Ground-state phase diagram of the Ising model on the triangles-in-kagome lattice

The infinite triangles-in-kagome lattice has sites (2,0), (0,2), (2,2) of type A and (−1,−1), (2,−1), (1,1), (2,1), (−1,2), (1,2) of type B, repeated with periods (4,0) and (0,4), with metric R² = x² + xy + y². Each site has a spin σ = ±1, and H = Σ J σᵢσⱼ + Σ Y σᵢσⱼσₖσₗ, counting each pair once, with couplings labelled by symmetry class. Y acts on every image of the rhombus (2,0), (1,1), (2,1), (1,2) (2/3 per site).

class | R² | example | pairs per site
1 | 1 | (2,0) to (1,1), A–B | 4/3
1′ | 1 | (1,1) to (2,1), B–B | 2/3
2 | 3 | (2,0) to (1,2), A–B | 2/3

Bound the ground-state energy per site, E₀, for all real J₁, J₁′, J₂ and Y.

With spatial averages C = ⟨σᵢσⱼ⟩ and U = ⟨σᵢσⱼσₖσₗ⟩, the energy per site is E = (4/3)J₁C₁ + (2/3)J₁′C₁′ + (2/3)J₂C₂ + (2/3)YU. An inequality that holds in every state of a small cluster can be averaged over all the cluster's symmetry images. That makes it a linear constraint on these moments in any configuration, periodic or not. Below, a, b, c, … are the values on a cluster's sites, in order, and brackets give the classes of their pairs.

On the rhombus a (2,0), b (1,1), c (2,1), d (1,2), add these lines, whose means follow the arrows:
  −bc → −C₁′
  −ad → −C₂
  abcd → U
Over 2⁴ states the least sum is −1, so L₁ = 1 − C₁′ − C₂ + U ≥ 0.
On the sites of L₁, add:
  −bc → −C₁′
  ad → C₂
  −abcd → −U
Over 2⁴ states the least sum is −1, so L₂ = 1 − C₁′ + C₂ − U ≥ 0.
On the rhombus a (2,0), b (1,1), c (2,1), d (1,2) [ab, ac in class 1; bc, bd, cd in 1′; ad in 2; abcd in U], ⟨(1−a)(1+b)(1+c)(1−d) + (1+a)(1−b)(1−c)(1+d)⟩ = 2 − 4C₁ − 2C₁′ + 2C₂ + 2U, so L₃ = 1 − 2C₁ − C₁′ + C₂ + U ≥ 0.
On the sites of L₃, ⟨(1−a)(1−b)(1−c)(1+d) + (1+a)(1+b)(1+c)(1−d)⟩ = 2 + 4C₁ − 2C₁′ − 2C₂ − 2U, so L₄ = 1 + 2C₁ − C₁′ − C₂ − U ≥ 0.
On the sites of L₃, ⟨(1−a)(1+b)(1+c)(1+d) + (1+a)(1−b)(1−c)(1−d)⟩ = 2 − 4C₁ + 6C₁′ − 2C₂ − 2U, so L₅ = 1 − 2C₁ + 3C₁′ − C₂ − U ≥ 0.
On the sites of L₃, ⟨(1−a)(1−b)(1−c)(1−d) + (1+a)(1+b)(1+c)(1+d)⟩ = 2 + 4C₁ + 6C₁′ + 2C₂ + 2U, so L₆ = 1 + 2C₁ + 3C₁′ + C₂ + U ≥ 0.

These enclose a polytope with 6 vertices. As E is linear, its least value at a vertex bounds E₀ from below.

vertex | k with Lₖ = 0 | C₁ | C₁′ | C₂ | U | E
I | 1, 2, 3, 4, 5 | 1 | 1 | 1 | 1 | (4J₁ + 2J₁′ + 2J₂ + 2Y)/3
II | 1, 3, 5, 6 | 1/3 | −1/3 | 1/3 | −1 | (4J₁ − 2J₁′ + 2J₂ − 6Y)/9
III | 2, 3, 5, 6 | 1/3 | −1/3 | −1 | 1/3 | (4J₁ − 2J₁′ − 6J₂ + 2Y)/9
IV | 1, 4, 5, 6 | −1/3 | −1/3 | 1 | −1/3 | (6J₂ − 4J₁ − 2J₁′ − 2Y)/9
V | 2, 4, 5, 6 | −1/3 | −1/3 | −1/3 | 1 | (6Y − 4J₁ − 2J₁′ − 2J₂)/9
VI | 1, 2, 3, 4, 6 | −1 | 1 | −1 | −1 | (2J₁′ − 4J₁ − 2J₂ − 2Y)/3

Periodic structures realize these:
I: σ = +1 everywhere.
II: σ = +1 only at (2,1), (2,3), with periods (4,0), (0,4) (9-site cell).
III: σ = +1 only where x + y ≡ 2 mod 4 (9-site cell).
IV: σ = −1 only where 2x + y ≡ 0 mod 4 (9-site cell).
V: σ = +1 only where x ≡ 1 mod 2 (9-site cell).
VI: σ = −1 on type A and σ = +1 on type B.

As all 6 are realized, the bound is always exact. A realized vertex is a ground state wherever no adjacent vertex (in brackets) is lower, for example:
IV: 2J₁ + J₁′ + Y ≥ 0 (I), 2J₁ ≥ J₂ + Y (II), Y ≥ J₂ (V), 2J₁′ ≥ 2J₁ + 3J₂ + Y (VI).
V: 2J₁ + J₁′ + J₂ ≥ 0 (I), 2J₁ ≥ J₂ + Y (III), J₂ ≥ Y (IV), 2J₁′ ≥ 2J₁ + J₂ + 3Y (VI).
VI: 2J₁ + J₂ + Y ≥ 0 (I), 2J₁ + J₂ ≥ J₁′ (II), 2J₁ + Y ≥ J₁′ (III), 2J₁ + 3J₂ + Y ≥ 2J₁′ (IV), 2J₁ + J₂ + 3Y ≥ 2J₁′ (V).

The last table starts from the box in which each moment has its own range, and admits the Lₖ by cluster size. It counts the region's vertices and those that a structure realizes. The searches whose results were kept took 0.07 s, with candidate clusters and inequalities already listed.

inequalities | vertices | realized | relative volume
none | 16 | 2 | 20.3
up to 4 sites | 6 | 6 | 1.00